Casimir inequalities for a spin-½ Heisenberg strip with four sites, one square and four hexagons per cell

Each cell n ∈ ℤ has spins aₙ, bₙ, cₙ and dₙ of length ½ (ħ = 1), and

H = Σₙ [aₙ·bₙ + aₙ·cₙ + bₙ·dₙ + cₙ·dₙ + 2 (aₙ·aₙ₊₁ + dₙ·dₙ₊₁)].

Bound the ground-state energy per cell, e, in exact rationals by adding angular momenta.

Bounds and percentage ranges are rounded outwards (lower ends down, upper ends up), but a fraction's decimal after ≈ is rounded to the nearest. The gap and percentages come from the printed bounds.

Averaged over n, let x = ⟨aₙ·bₙ + aₙ·cₙ + bₙ·dₙ + cₙ·dₙ⟩/4 and y = ⟨aₙ·aₙ₊₁ + dₙ·dₙ₊₁⟩/2, so that e = 4x + 4y. A block here is two groups of spins, with one coupling inside each and one between them. The pairs in a group of total length A add up to [A(A + 1) − Σs(s + 1)]/2, and groups of lengths A ≥ B have a scalar product in [−B(A + 1), AB]. A block's lowest level, averaged over its images under the lattice's symmetries, is a linear inequality on the means, and a linear program combines these.

Single bonds give x ≥ −3/4 and y ≥ −3/4, so e ≥ −3 − 3 = −6.

Blocks of three spins:
- a₁·(b₁ + a₂) ≥ −½×(1 + 1), so x + y ≥ −1 (the last optimum had −3/2).
Then e = 4(x + y) ≥ −4. An optimal point is x = −1/2, y = −1/2.

Blocks of four spins:
- a₁·(b₁ + c₁ + a₂) ≥ −½×(3/2 + 1), so 2x + y ≥ −5/4 (was −3/2).
- a₂·(a₁ + b₂ + a₃) ≥ −½×(3/2 + 1), so x + 2y ≥ −5/4 (was −3/2).
Then e = (4/3)(2x + y) + (4/3)(x + 2y) ≥ −5/3 − 5/3 = −10/3 ≈ −3.3333. An optimal point is x = −5/12, y = −5/12.

Blocks of five spins:
- a₂·(a₁ + b₂ + c₂ + a₃) ≥ −½×(2 + 1), so x + y ≥ −3/4 (was −5/6).
Then e = 4(x + y) ≥ −3. An optimal point is x = −1/2, y = −1/4. Such blocks of six gain nothing in x and y alone.

All two-group blocks of up to six among nine consecutive spins (ordered a₁, b₁, c₁, d₁, a₂, …), with 13 unknowns, stay at −3.

From above, take products of blocks in which two groups at full length are coupled to their least total spin. The projection theorem gives the moments, and a bond between blocks has their product. Periods of 1 and 2 cells were searched.
- Single spins, repeated every two cells: point a₁, d₁, b₂, c₂ up and b₁, c₁, a₂, d₂ down. Then x = −1/4 and y = −1/4, so e ≤ −2.
- Pairs: nothing lower was found.
- Up to five spins, repeated every two cells: couple b₁ + c₁ + a₂ (spin 3/2) with a₁ to total spin 1, pointing up, so that, for example, ⟨a₁·b₁⟩ = −5/12, ⟨bᶻ₁⟩ = 5/12 and ⟨aᶻ₁⟩ = −1/4; likewise d₁ + b₂ + c₂ with d₂, pointing down. Then x = (−4×5/12 − 4×25/144)/8 = −85/288 and y = (−2×5/12 − 2×5/48)/4 = −25/96, so e ≤ −20/9 ≈ −2.2222.

Numerically, locally translation-invariant density matrices on 11 spins certify e ≥ −2.914 (0.7 s for the best cluster tried), and a matrix-product state of bond dimension 32 certifies e ≤ −2.788 (1 s). The gap between the rational bounds −3 and −20/9 is 0.778, about 28% of |e| ≈ 2.788. By the numerical bounds, the rational lower bound's own error is 11 to 28% of that gap.

The matrix-product state has x = −0.357 and y = −0.341 (uncertified).

With coupling J on the y bonds, e = 4x + 2Jy. Other blocks then matter too:
- a₁·(b₁ + c₁) ≥ −½×(1 + 1), so x ≥ −1/2.

J | optimal x, y | e ≥
0 to 2 | −1/2, −1/4 | −2 − (1/2)J
2 to 4 | −1/4, −1/2 | −1 − J